Glauber dynamics of a lattice gas on the anisotropic honeycomb lattice

Every site of the anisotropic honeycomb lattice (each site has 2 zigzag bonds and 1 vertical bond) has a particle (●) or none (○). A configuration's weight has a factor 1/2 per zigzag bond with both ends occupied, 3 per vertical bond with both ends occupied and 3 per particle. At rate 1 each site is redrawn given the rest. Bound the generator's least nonzero decay rate Δ, for all large periodic systems whose sides are multiples of 6 cells.

All bounds and ranges are rounded outwards (lower limits down, upper ones up). The percentage width comes from the printed bounds.

Dobrushin's bound. A one-site difference between two coupled copies heals at rate 1. It spreads to a neighbour no faster than its influence, the total variation by which it changes that neighbour's law. So Δ ≥ 1 − Σ influence. Throughout, outside neighbours are treated as independent, even if shared or adjacent, which only adds cases. A site's law, as one neighbour (the partner) changes, with one row for each value of its odds:
other neighbours | odds ●:○ without the partner | P(●) if the partner is ●, ○ | influence
zigzag bond:
zigzag ●, vertical ● | 9:2 | 9/13, 9/11 | 18/143
zigzag ●, vertical ○ | 3:2 | 3/7, 3/5 | 6/35
zigzag ○, vertical ● | 9:1 | 9/11, 9/10 | 9/110
zigzag ○, vertical ○ | 3:1 | 3/5, 3/4 | 3/20
vertical bond:
zigzag ●● | 3:4 | 9/13, 3/7 | 24/91
zigzag ●○ | 3:2 | 9/11, 3/5 | 12/55
zigzag ○○ | 3:1 | 9/10, 3/4 | 3/20
Here 1 − (2·6/35 + 1·24/91) gives Δ ≥ 179/455.

Pairs. Minus the generator is a sum H of projectors hₓ = 1 − (conditional average over site x), which commute unless adjacent, so H² ≥ H + Σ{h,h′} over bonds. Also {h,h′} ≥ −c(h + h′), with c the two sites' maximal correlation given the rest. The largest distinct values:
bond | their odds without each other | joint weights | c²
zigzag | 3:2, 3:2 | [[9,12], [12,8]] | 72²/(21·20·21·20) = 36/1225
vertical | 3:4, 3:4 | [[27,12], [12,16]] | 288²/(39·28·39·28) = 576/8281
So the largest c on each bond equals the largest influence, and this gains nothing on Dobrushin.

The coefficient of h may depend on the other sites, which h leaves alone. An exact check shows {h,h′} + ah + a′h′ ≥ 0 with these a, listed by the site's odds without its partner, for partner ●, ○:
zigzag bond: 9:2 → 0.12, 0.18; 3:2 → 0.14, 0.22; 9:1 → 0.08, 0.14; 3:1 → 0.13, 0.23
vertical bond: 3:4 → 0.29, 0.24; 3:2 → 0.26, 0.18; 3:1 → 0.25, 0.07
Over its bonds, a site's a add up to 2·0.12 + 0.29 = 0.53 amid zigzag ●●, vertical ●; 2·0.14 + 0.24 = 0.52 amid zigzag ●●, vertical ○; 0.18 + 0.08 + 0.26 = 0.52 amid zigzag ●○, vertical ●; 0.22 + 0.13 + 0.18 = 0.53 amid zigzag ●○, vertical ○; 2·0.14 + 0.25 = 0.53 amid zigzag ○○, vertical ●; 2·0.23 + 0.07 = 0.53 amid zigzag ○○, vertical ○. The largest possible sum is 0.53, so Δ ≥ 0.47.

Clusters. A semidefinite program shares the products in H² among the bonds and the connected sets of k sites, so that each set's Σb{h,h′} + Σah is ≥ 0 for every boundary. Then Δ ≥ 1 − Σa, summed over the sets that contain a site.
k | shapes | boundary cases | Δ ≥ (each a constant) | Δ ≥ (each a depends on the neighbours) | unknowns in the latter | seconds
2 | 2 | 16 | 0.393 | 0.492 | 14 | 0.02
3 | 2 | 60 | 0.433 | 0.499 | 55 | 0.1
4 | 5 | 187 | 0.471 | 0.505 | 132 | 2
5 | 8 | 698 | 0.483 | 0.506 | 345 | 33
Without the positive products of non-neighbours, k = 5 gives 0.497.

Upper bound. Δ ≤ ⟨H²⟩/⟨H⟩ for any test function. Take Σεₓuₓ, with u = 1, 0 on ●, ○ and ε changing sign across zigzag bonds only. With dₓ = hₓuₓ, the ratio is 1 + 2Σ_bonds Re(ε*ε′)⟨dd′⟩/Σ_sites |ε|²⟨d²⟩. Each average lies between its extremes over all boundary conditions of a surrounding patch:
patch | ⟨d²⟩ | ⟨dd′⟩ zigzag | ⟨dd′⟩ vertical | Δ ≤
6 sites (0.01 s) | 0.166 to 0.21 | 0.0189 to 0.0281 | −0.0527 to −0.0347 | 0.655
10 sites (0.02 s) | 0.184 to 0.203 | 0.021 to 0.0269 | −0.0499 to −0.0374 | 0.609
14 sites (0.04 s) | 0.186 to 0.198 | 0.0233 to 0.0258 | −0.0476 to −0.0433 | 0.546
20 sites (0.5 s) | 0.19 to 0.196 | 0.0238 to 0.0251 | −0.0467 to −0.0442 | 0.532
Per cell, the last is 1 + (−4·0.0238 − 2·0.0442)/(2·0.196). So 0.506 ≤ Δ ≤ 0.532, a width of 4.9% of the upper bound.